2 + 8 + 4 unequal charges on the sphere S² with the inverse-cube repulsion 1/r³

14 classical particles lie on the unit sphere in ℝ³: 2 of kind A with charge q = 1, 8 of kind B with charge q = 3 and 4 of kind C with charge q = 4. A pair at chord distance r has the energy qq′ times 1/r³. Enclose the lowest total energy E₀.

Bounds are rounded outwards (lower ones down, upper ones up). Unless stated otherwise, gaps come from the printed bounds.

With t = x·y = 1 − r²/2, two unit charges have f(t) = 1/(2 − 2t)^(3/2). The zonal polynomials of S² are P₁ = t, P₂ = (3t² − 1)/2, P₃ = (5t³ − 3t)/2, P₄ = (35t⁴ − 30t² + 3)/8, … By the addition theorem, Σ_ij z_i z_j P_k(t_ij) ≥ 0 for any weights z.

First take z = q. Then any h = Σ c_k P_k ≤ f with c₁, c₂, … ≥ 0 gives E₀ ≥ [1764c₀ − 138h(1)]/2, as Σq = 42 and Σq² = 138. That is the Delsarte–Yudin problem for M = 294/23 ≈ 12.783 equal particles. If their low multipoles vanished, a particle's partners would have Σ t^j = M⟨t^j⟩ − 1, with the uniform average ⟨t^j⟩, that is −1, 3.2609, −1, 1.5565, −1, 0.8261, … The best h of degree m touches f at the nodes t of their Gauss or Radau rule, with weights w, and proves 69 Σ w f. The table uses the unrounded t and w.
m | t (w) | f(t) | lower bound
1 | −0.085 (11.78) | 0.3129 | 254
2 | −1 (2.87), 0.210 (8.91) | 0.1250, 0.5032 | 334.2
3 | −0.634 (5.56), 0.406 (6.22) | 0.1693, 0.7725 | 396.5
4 | −1 (1.12), −0.425 (5.47), 0.471 (5.19) | 0.1250, 0.2079, 0.9186 | 417.2
5 | −0.912 (1.74), −0.362 (5.04), 0.481 (5) | 0.1337, 0.2226, 0.9452 | 419.8

A single h touches f at the same t for all pairs, whatever their charges. Instead give pairs of the kinds a and b their own h_ab = c_ab + Σ G_k[a, b] P_k ≤ f. If the matrices G_k are positive semidefinite, each multipole term T_k = ½ Σ_ij q_i q_j G_k[a_i, a_j] P_k(t_ij) is nonnegative, and E is a constant plus Σ_pairs qq′(f − h_ab) + Σ T_k. A certificate of degree 3, checked in interval arithmetic, is
h_AA = 0.7277 + 1.632 P₁ + 1.419 P₂ + 1.019 P₃
h_AB = 0.7237 + 1.364 P₁ + 1.079 P₂ + 0.626 P₃
h_AC = 0.7114 + 1.269 P₁ + 0.963 P₂ + 0.517 P₃
h_BB = 0.6861 + 1.141 P₁ + 0.822 P₂ + 0.386 P₃
h_BC = 0.6663 + 1.061 P₁ + 0.733 P₂ + 0.318 P₃
h_CC = 0.645 + 0.987 P₁ + 0.654 P₂ + 0.263 P₃
The G_k pass an exact positivity test, with determinants 1.7×10⁻⁷, 2.3×10⁻⁷, 8.6×10⁻⁷. The constant is qq′c_ab for each pair, less ½q² Σ_k G_k[a, a] for each particle:
E₀ ≥ 1 × 0.7277 + 48 × 0.7237 + 32 × 0.7114 + 252 × 0.6861 + 384 × 0.6663 + 96 × 0.645 − 1 × 4.07 − 36 × 2.349 − 32 × 1.904 = 399.3445.

Semidefinite programs give the best certificates. The middle columns are the dual optimum's nearest shell with at least 0.05 partners, as t (partners), and are uncertified.
degree | A around A | A around B | A around C | B around B | B around C | C around C | lower bound | seconds
1 | 0.028 (1) | −0.021 (2) | −0.044 (2) | −0.071 (7) | −0.096 (8) | −0.121 (3) | 254 | 0.1
2 | 0.367 (0.93) | 0.301 (1.24) | 0.27 (1.91) | 0.228 (5.28) | 0.193 (6.27) | 0.157 (1.98) | 335.2 | 0.1
3 | 0.608 (1) | 0.526 (0.85) | 0.488 (1.23) | 0.429 (3.73) | 0.384 (4.3) | 0.335 (1.51) | 399.6 | 0.1
4 | 0.71 (0.52) | 0.616 (0.91) | 0.573 (0.58) | 0.498 (2.6) | 0.444 (4.27) | 0.384 (0.94) | 423.03 | 0.2
6 | 0.771 (0.39) | 0.662 (0.33) | 0.614 (1.3) | 0.517 (3.18) | 0.452 (3.21) | 0.38 (1.37) | 428.87 | 0.3
10 | −0.016 (0.24) | 0.659 (0.55) | 0.617 (0.99) | 0.519 (2.97) | 0.457 (3.19) | 0.391 (1.45) | 429.51 | 0.7
18 | −0.025 (0.06) | 0.659 (0.64) | 0.616 (0.83) | 0.519 (2.74) | 0.458 (3.52) | 0.393 (1.24) | 429.52 | 0.95

The best of 800 numerical descents (point group C2) has its nearest pairs in these ranges (up to four in a row).
pairs | t (partners) | energy of all such pairs
A around A | 0.17 (1) | 0.468
A around B | 0.7 (0.25), −0.07 to −0.1 (0.75), −0.31 (0.25), −0.47 (0.25) | 22.672
A around C | 0.67 (0.5), 0.59 to 0.58 (1), −0.56 (0.5) | 37.552
B around B | 0.58 to 0.52 (2.5), 0.45 (0.75), −0.18 to −0.34 (2.25), −0.58 (0.5) | 156.102
B around C | 0.48 to 0.4 (3), −0.06 (0.5), −0.35 (0.5), −0.42 to −0.47 (2.5) | 173.885
C around C | 0.34 to 0.33 (1.5), −0.31 (1), −1 (0.5) | 40.940
So 429.52 ≤ E₀ ≤ 431.62. Relative to the upper bound, the gap is 2.7% with a single h of degree 5, and with matrices 41% at degree 1, 22% at 2, 7.4% at 3, 2.0% at 4, 0.64% at 6, 0.49% at 10 and 0.49% at 18.

From unrounded values, the last gap comes from f − h on BB pairs (24%), f − h on AC pairs (15%), f − h on AB pairs (12%), T₅ (10%) and other terms, each no larger (39% in all). In the degree-18 certificate, the top eigenvectors of G₁, G₂, …, times the charges, weight a C 2.77, 2.36, 1.83, 1.33, 0.72, −0.35, −0.69, −1.44 times as much as an A, against the charge ratio 4.